Delsarte–Yudin bounds for 45 particles on the sphere S⁷ with the harmonic contact repulsion max(0, 1 − r/1.7)²

N = 45 classical particles lie on the unit sphere in ℝ⁸, and r is the chord between two. The energy E sums max(0, 1 − r/1.7)² over all 990 pairs, and E₀ is its minimum. Particles may coincide.

Bounds are rounded outwards (lower ones down, upper ones up). Gaps and the slack on the trial come from the printed bounds, and shares of the slack are rounded so that they add up.

Write max(0, 1 − r/1.7)² as f(t), with t = x·y = 1 − r²/2. The zonal polynomials of S⁷ are P₁ = t, P₂ = (8t² − 1)/7, P₃ = (10t³ − 3t)/7, P₄ = (40t⁴ − 20t² + 1)/21, P₅ = (56t⁵ − 40t³ + 5t)/21, … By the addition theorem, each structure factor S_k = 1 + (2/45) Σ_pairs P_k(t) is a sum of squares. For h = Σ c_k P_k,
E = 1012.5 c₀ − 22.5 h(1) + Σ_pairs (f − h) + 22.5 Σ_(k≥1) c_k S_k,
so E₀ ≥ 1012.5 c₀ − 22.5 h(1) if h ≤ f and c₁, c₂, … ≥ 0. Numerically f = 0.0572 + 0.182 P₁ + 0.218 P₂ + 0.124 P₃ + 0.0588 P₄ + 0.0572 P₅ + 0.0368 P₆ + 0.0216 P₇ + 0.0295 P₈ + 0.0181 P₉ + 0.00990 P₁₀ + 0.0194 P₁₁ + 0.0111 P₁₂ + 0.00440 P₁₃ + 0.0144 P₁₄ + … The negative P₁₉ term, −0.00075, rules out h = f.

Linear programs find h, and interval arithmetic proves h ≤ f. The dual optimum (uncertified) gives a particle w partners at each contact point t, and its first negative S_k shows the least degree worth trying next.
degree | t (w) with w ≥ 0.01 | f(t) | lower bound | next S_k ≤ −0.002 (k ≤ 14) | seconds
1 | −0.023 (44) | 0.025 | 24.9 | S₂ = −5.3 | 0.06
2 | −1 (4.3), 0.084 (39.7) | 0, 0.042 | 37.11 | S₃ = −4.7 | 0.06
3 | −0.799 (2), −0.291 (19.5), 0.277 (22.5) | 0, 0.003, 0.086 | 44.709 | – | 0.04

The best of 300 descents has, numerically, 16 kinds of site, with t from −0.985 to 0.450. Its S_k start 3.5×10⁻⁵, 0.00043, 0.0020, 0.93, 0.74, 2.0, 0.64, 0.93, 0.68, 1.5, 0.73, 1.2, 0.74, 1.2. Its verified energy gives 44.709 ≤ E₀ ≤ 44.857. Random positions average 56.58, so the correlation energy (the amount that the upper bound saves) is 11.72. Relative to the correlation energy, the gap is 170% at degree 1, 66% at 2 and 1.3% at 3.

A short certificate is exactly
h = 0.05517 + 0.1726 P₁ + 0.1916 P₂ + 0.0769 P₃,
with h ≤ f proved on 16 subintervals. It has h(1) = 0.49627 against f(1) = 1, so E₀ ≥ 44.693. Its slack on the trial is 0.164. From unrounded values, the S_k supply 3.3% of that, including S₃ (2.1%). The table shares out the rest, assigning the trial's pairs to the nearest local minimum of f − h.
t | P₁, P₂, P₃ | f | h | pairs | share of slack
−0.798 | −0.798, 0.585, −0.384 | 0 | −0.00002 | 48 | 23.7%
−0.291 | −0.291, −0.046, 0.09 | 0.00300 | 0.00300 | 450 | 31.4%
0.276 | 0.276, −0.056, −0.088 | 0.08536 | 0.08533 | 492 | 41.6%

The same h gives E₀ ≥ 0.027585N² − 0.248135N for every N.
N | lower | upper
43 | 40.334 | 40.475
44 | 42.486 | 42.657
45 | 44.693 | 44.857
46 | 46.955 | 47.124
47 | 49.272 | 49.450